Free energy of the Ising model with couplings of both signs on the simple cubic lattice with two types of bond

The infinite simple cubic lattice has a site at each integer (x,y,z). Sites that differ by (1,0,0) or (0,1,0) share a bond of type 1, and those that differ by (0,0,1) share a bond of type 2. Each site has a spin + or −, and δᵢⱼ is 1 for equal spins and 0 otherwise. The Boltzmann weight has a factor (8/7)^δᵢⱼ for each bond of type 1 and (4/5)^δᵢⱼ for each bond of type 2. Up to a shift of the energy's zero, that is H = −ΣJσᵢσⱼ with βJ₁ = 0.067 and βJ₂ = −0.112. Z sums these weights on a box of N sites with free boundaries. Bound p = lim (ln Z)/N, which is −βf per site.

Bounds are rounded outwards (lower ones down, upper ones up). Gaps and percentages come from the printed numbers.

The best product state found is uniform. By Gibbs–Bogoliubov, p is at least any state's entropy plus its mean log weight, here ln 2 + ln(8/7) + (1/2) ln(4/5), so p ≥ 0.7151.

Order the sites by z, then y, then x, and write the weight as a product of one factor W per site, which depends on that site and on a few earlier ones, its shield. Summing over the last site turns its W into a number R(shield), and so on backwards, so each site multiplies Z by between min R and max R. Moving a positive factor from some sites in one W to their translates in another leaves p unchanged, and can make R more even. Site 0 is the origin, and its shield is the first k of 1, 2, … = (−1,0,0), (0,−1,0), (0,0,−1), (0,1,−1), (1,0,−1), (1,−1,0), (1,1,−1), (0,2,−1), (−1,1,−1), (2,0,−1), (2,−1,0), (−1,−1,0), (1,2,−1), (2,1,−1). Shield states are listed up to reversing all spins.

With nothing moved, only the sites that interact with site 0 matter.
W = (8/7)^(δ₀₁ + δ₀₂) · (4/5)^δ₀₃, so R(+++) = 256/245 + 1 = 501/245, R(++−) = 64/49 + 4/5 = 516/245, R(+−+) = R(+−−) = 32/35 + 8/7 = 72/35.
Hence 501/245 ≤ e^p ≤ 516/245, and 0.715 ≤ p ≤ 0.745.

At k = 4, move factors from 2,3 to 0,4.
W = (8/7)^(δ₀₁ + δ₀₂) · (4/5)^δ₀₃ · (93/94)^(δ₀₄ − δ₂₃), so R(++++) = 2.056, R(+++−) = 2.056, R(++−+) = 2.092, R(++−−) = 1.3061 + 0.7915 ≈ 2.098, R(+−++) = 2.047, R(+−+−) = 0.914 + 1.131 = 2.045, R(+−−+) = 2.067, R(+−−−) = 2.069.
Hence, rounding outwards, 2.044 ≤ e^p ≤ 2.098, and 0.714 ≤ p ≤ 0.741.

At k = 5, move factors from 1,3 to 0,5 and 2,3 to 0,4.
W = (8/7)^(δ₀₁ + δ₀₂) · (4/5)^δ₀₃ · (57/58)^(δ₀₄ + δ₀₅ − δ₁₃ − δ₂₃), so R(+++++) = 2.080, R(++++−) = R(+++−+) = 2.081, R(+++−−) = 1.082 + 1 = 2.082, R(++−++) = 2.061, R(++−+−) = R(++−−+) = 2.070, R(++−−−) = 2.079, R(+−+++) = R(+−−−−) = 2.061, R(+−+−−) = R(+−−++) = 0.930 + 1.123 = 2.053, and otherwise R = 2.057.
Hence, rounding outwards, 2.053 ≤ e^p ≤ 2.082, and 0.719 ≤ p ≤ 0.734.

At k = 6, move factors from 1,2 to 0,6; 1,3 to 0,5 and 2,3 to 0,4.
W = (8/7)^(δ₀₁ + δ₀₂) · (4/5)^δ₀₃ · (106/105)^(δ₀₆ − δ₁₂) · (66/67)^(δ₀₅ − δ₁₃) · (64/65)^(δ₀₄ − δ₂₃). The 32 sums run from R(++−++−) = 1.2549 + 0.8000 = 2.0549 to R(++−−−+) = 1.3061 + 0.7686 = 2.0747.
Hence, rounding outwards, 2.0548 ≤ e^p ≤ 2.0748, and 0.7201 ≤ p ≤ 0.7299.

Next, arbitrary moved factors are optimized for each side separately, the lower one by a local search. The upper bound is then the Markov entropy decomposition, which replaces the entropy per site by that of a site given its shield. Gaps are relative to Δ = p − 0.7151, the gain over uniformly random states, which is 0.0108 at the midpoint of the best bounds.
k | shield states | p ≥ | p ≤ | gap/Δ | time
3 | 4 | 0.715 | 0.745 | 278% | 0.06 s
4 | 8 | 0.718 | 0.735 | 157% | 0.07 s
5 | 16 | 0.721 | 0.733 | 111% | 0.07 s
6 | 32 | 0.7245 | 0.7276 | 29% | 0.08 s
8 | 128 | 0.7249 | 0.7271 | 20% | 0.1 s
10 | 512 | 0.72548 | 0.72639 | 8.4% | 0.2 s
12 | 2,048 | 0.72570 | 0.72617 | 4.4% | 0.8 s
14 | 8,192 | 0.72574 | 0.72608 | 3.1% | 6 s

Adding (1,−1,0) at k = 6 divides the gap by 3.9, while adding (1,0,−1) at k = 5 removes 29% of it. The table's lower bounds first beat the product state's at k = 4. The Bethe approximation, 0.72577, is not excluded by the bounds. At k = 10, the upper bound is 0.745 with nothing moved, no better with one-site factors, 0.72640 with pairs, no better with triples and 0.72639 with four-site factors, as with all factors.

The local distribution that attains the k = 14 upper bound has, uncertified, ⟨δᵢⱼ⟩ = 0.536 on type 1 and ⟨δᵢⱼ⟩ = 0.442 on type 2, against 0.500 and 0.500 in the product state. With the weight (4/5)^(δᵢⱼ) changed to w^(δᵢⱼ), the bounds on p are these.
w | product state ≥ | k = 10 ≥ | k = 10 ≤
1/2 | 0.480 | 0.5432 | 0.5467
2/3 | 0.623 | 0.6485 | 0.6501
3/4 | 0.682 | 0.6973 | 0.6984
4/5 | 0.715 | 0.72548 | 0.72639
5/6 | 0.735 | 0.74382 | 0.74465
7/8 | 0.759 | 0.76629 | 0.76704